A rational local energy for a quadratic-plus-quartic potential in three dimensions

(a) A particle in three dimensions has H = −∇² + V with V = 9r⁴ + r²/2 (ħ²/2m = 1). E₀ is its lowest energy with angular momentum ℓ = 1. Bound E₀ by Barta's inequality, with a polynomial factor in the positive function, and by a trial state.
(b) As in (a), with V = 9r⁴ + r².
(c) As in (a), with V = 9r⁴ + 4r².

Bounds are rounded outwards (lower ones down, upper ones up). Gaps and percentages come from the rounded numbers as printed.

(a) Writing ψ = rYf(r), with Y a spherical harmonic, makes f a radial function in 5 dimensions, with ∇²f = f″ + 4f′/r and weight r⁴.

If f > 0 and U = Hf/f, the energy of any gf is ∫f²(g′² + Ug²) with the same weight, so E₀ ≥ inf U.

Take f = φ = e^(−7r²/4). Then
  f′/φ = −7r/2
  ∇²f/φ = 49r²/4 − 35/2
  U = 9r⁴ − 47r²/4 + 35/2
  U − 109/8 = 9r⁴ − 47r²/4 + 31/8 = 9(r² − 47/72)² + 23/576 ≥ 0
so E₀ ≥ 109/8 = 13.625.

Take f = (1 + 9r²/10)φ with φ = e^(−12r²/5). Then
  f′/φ = −108r³/25 − 3r
  ∇²f/φ = 2592r⁴/125 − 396r²/25 − 15
  U = (81r⁶/10 − 5643r⁴/500 + 817r²/50 + 15)/(1 + 9r²/10)
  (9r² + 10)(U − 29/2) = 81r⁶ − 5643r⁴/50 + 329r²/10 + 5 = (r² − 3/4)²(81r² + 216/25) + 119r²/400 + 7/50 ≥ 0
so E₀ ≥ 29/2 = 14.5.

Take f = (1 + 23r²/16 + 15r⁴/16)φ with φ = e^(−3r²). Then
  f′/φ = −45r⁵/8 − 39r³/8 − 25r/8
  ∇²f/φ = 135r⁶/4 − 171r⁴/8 − 123r²/8 − 125/8
  U = (135r⁸/16 − 651r⁶/32 + 995r⁴/32 + 127r²/8 + 125/8)/(1 + 23r²/16 + 15r⁴/16)
  (15r⁴ + 23r² + 16)(U − 749/50) = 135r⁸ − 651r⁶/2 + 1364r⁴/5 − 4527r²/50 + 258/25 = (r² − 3/10)²[135(r² − 163/180)² + 6701/2400] + (363/800)(r² − 53/110)² ≥ 0
so E₀ ≥ 749/50 = 14.98.

Upper bound. The mean energy of any trial state is at least E₀. The state f = e^(−ar²/2) has ⟨rⁿ⁺²⟩/⟨rⁿ⟩ = (n + 5)/(2a), and kinetic energy 5a/2. So ⟨H⟩ = 5a/2 + 315/(4a²) + 5/(4a), which has a minimum near a = 4.02, and a = 4 gives E₀ ≤ 10 + 315/64 + 5/16 = 975/64 < 15.235.

A more flexible state does better. Take f = (1 + 11r²/6)φ with φ = e^(−11r²/4), so that f′/φ = −121r³/12 − 11r/6. Averaging over the normalized φ², ⟨rⁿ⁺²⟩/⟨rⁿ⟩ = (n + 5)/11, so ⟨r²⟩ = 5/11, ⟨r⁴⟩ = 35/121, ⟨r⁶⟩ = 315/1331 and ⟨r⁸⟩ = 315/1331. Then
  norm = ⟨121r⁴/36 + 11r²/3 + 1⟩ = 35/36 + 5/3 + 1 = 131/36
  kinetic = ⟨14641r⁶/144 + 1331r⁴/36 + 121r²/36⟩ = 385/16 + 385/36 + 55/36 = 5225/144
  potential = ⟨121r⁸/4 + 2497r⁶/72 + 65r⁴/6 + r²/2⟩ = 315/44 + 7945/968 + 2275/726 + 5/22 = 54385/2904
and E₀ ≤ (5225/144 + 54385/2904)/(131/36) < 15.118.

So 14.980 ≤ E₀ ≤ 15.118, a gap of 0.91% of the height above the bottom of the well. Numerically (uncertified) E₀ ≈ 15.1049. On the same scale the lower bounds 13.625, 14.500 and 14.980 miss it by 9.8%, 4.0% and 0.83%, and the upper bounds 15.235 and 15.118 by 0.86% and 0.087%.

(b) Take f = φ = e^(−2r²). Then
  f′/φ = −4r
  ∇²f/φ = 16r² − 20
  U = 9r⁴ − 15r² + 20
  U − 55/4 = 9r⁴ − 15r² + 25/4 = 9(r² − 5/6)² ≥ 0
so E₀ ≥ 55/4 = 13.75.

Take f = (1 + r²)φ with φ = e^(−5r²/2). Then
  f′/φ = −5r³ − 3r
  ∇²f/φ = 25r⁴ − 20r² − 15
  U = (9r⁶ − 15r⁴ + 21r² + 15)/(1 + r²)
  (r² + 1)(U − 223/15) = 9r⁶ − 15r⁴ + 92r²/15 + 2/15 = 9r²(r² − 17/20)² + (3/10)(r² − 2/3)² + 37r²/1200 ≥ 0
so E₀ ≥ 223/15 > 14.86.

Upper bound, from the last function. Averaging over the normalized φ², ⟨rⁿ⁺²⟩/⟨rⁿ⟩ = (n + 5)/10, so ⟨r²⟩ = 1/2, ⟨r⁴⟩ = 7/20, ⟨r⁶⟩ = 63/200 and ⟨r⁸⟩ = 693/2000. Then
  norm = ⟨r⁴ + 2r² + 1⟩ = 7/20 + 1 + 1 = 47/20
  kinetic = ⟨25r⁶ + 30r⁴ + 9r²⟩ = 63/8 + 21/2 + 9/2 = 183/8
  potential = ⟨9r⁸ + 19r⁶ + 11r⁴ + r²⟩ = 6237/2000 + 1197/200 + 77/20 + 1/2 = 26907/2000
and E₀ ≤ (183/8 + 26907/2000)/(47/20) = 72657/4700 < 15.46.

So 14.86 ≤ E₀ ≤ 15.46, a gap of 3.9% of the height above the bottom of the well. Numerically (uncertified) E₀ ≈ 15.420. On the same scale the lower bounds 13.75 and 14.86 miss it by 11% and 3.6%, and the upper by 0.26%.

(c) Take f = φ = e^(−2r²). Then
  f′/φ = −4r
  ∇²f/φ = 16r² − 20
  U = 9r⁴ − 12r² + 20
  U − 16 = 9r⁴ − 12r² + 4 = 9(r² − 2/3)² ≥ 0
so E₀ ≥ 16.

Take f = (1 + 7r²/8)φ with φ = e^(−41r²/16). Then
  f′/φ = −287r³/64 − 27r/8
  ∇²f/φ = 11767r⁴/512 − 451r²/32 − 135/8
  U = (63r⁶/8 − 5367r⁴/512 + 579r²/32 + 135/8)/(1 + 7r²/8)
  (7r² + 8)(U − 67/4) = 63r⁶ − 5367r⁴/64 + 55r²/2 + 1 = 63r²(r² − 2/3)² + (9/64)(r² − 16/9)² + 5/9 ≥ 0
so E₀ ≥ 67/4 = 16.75.

Take f = (1 + 7r²/5 + 24r⁴/25)φ with φ = e^(−16r²/5). Then
  f′/φ = −768r⁵/125 − 128r³/25 − 18r/5
  ∇²f/φ = 24576r⁶/625 − 2816r⁴/125 − 64r²/5 − 18
  U = (216r⁸/25 − 14301r⁶/625 + 4641r⁴/125 + 84r²/5 + 18)/(1 + 7r²/5 + 24r⁴/25)
  (24r⁴ + 35r² + 25)(U − 857/50) = 216r⁸ − 14301r⁶/25 + 12921r⁴/25 − 1799r²/10 + 43/2 = 216(r⁴ − 1589r²/1200 + 3/10)² + (170037/20000)(r² − 11840/24291)² + 1949/48582 ≥ 0
so E₀ ≥ 857/50 = 17.14.

Upper bound. The mean energy of any trial state is at least E₀. The state f = e^(−ar²/2) has ⟨rⁿ⁺²⟩/⟨rⁿ⟩ = (n + 5)/(2a), and kinetic energy 5a/2. So ⟨H⟩ = 5a/2 + 315/(4a²) + 10/a, which has a minimum near a = 4.31, and a = 9/2 gives E₀ ≤ 45/4 + 35/9 + 20/9 = 625/36 < 17.362.

A more flexible state does better. Take f = (1 + 5r²/4)φ with φ = e^(−45r²/16), so that f′/φ = −225r³/32 − 25r/8. Averaging over the normalized φ², ⟨rⁿ⁺²⟩/⟨rⁿ⟩ = 4(n + 5)/45, so ⟨r²⟩ = 4/9, ⟨r⁴⟩ = 112/405, ⟨r⁶⟩ = 448/2025 and ⟨r⁸⟩ = 19712/91125. Then
  norm = ⟨25r⁴/16 + 5r²/2 + 1⟩ = 35/81 + 10/9 + 1 = 206/81
  kinetic = ⟨50625r⁶/1024 + 5625r⁴/128 + 625r²/64⟩ = 175/16 + 875/72 + 625/144 = 1975/72
  potential = ⟨225r⁸/16 + 115r⁶/4 + 19r⁴ + 4r²⟩ = 1232/405 + 2576/405 + 2128/405 + 16/9 = 6656/405
and E₀ ≤ (1975/72 + 6656/405)/(206/81) = 142123/8240 < 17.248.

So 17.140 ≤ E₀ ≤ 17.248, a gap of 0.63% of the height above the bottom of the well. Numerically (uncertified) E₀ ≈ 17.2404. On the same scale the lower bounds 16.000, 16.750 and 17.140 miss it by 7.2%, 2.8% and 0.58%, and the upper bounds 17.362 and 17.248 by 0.71% and 0.044%.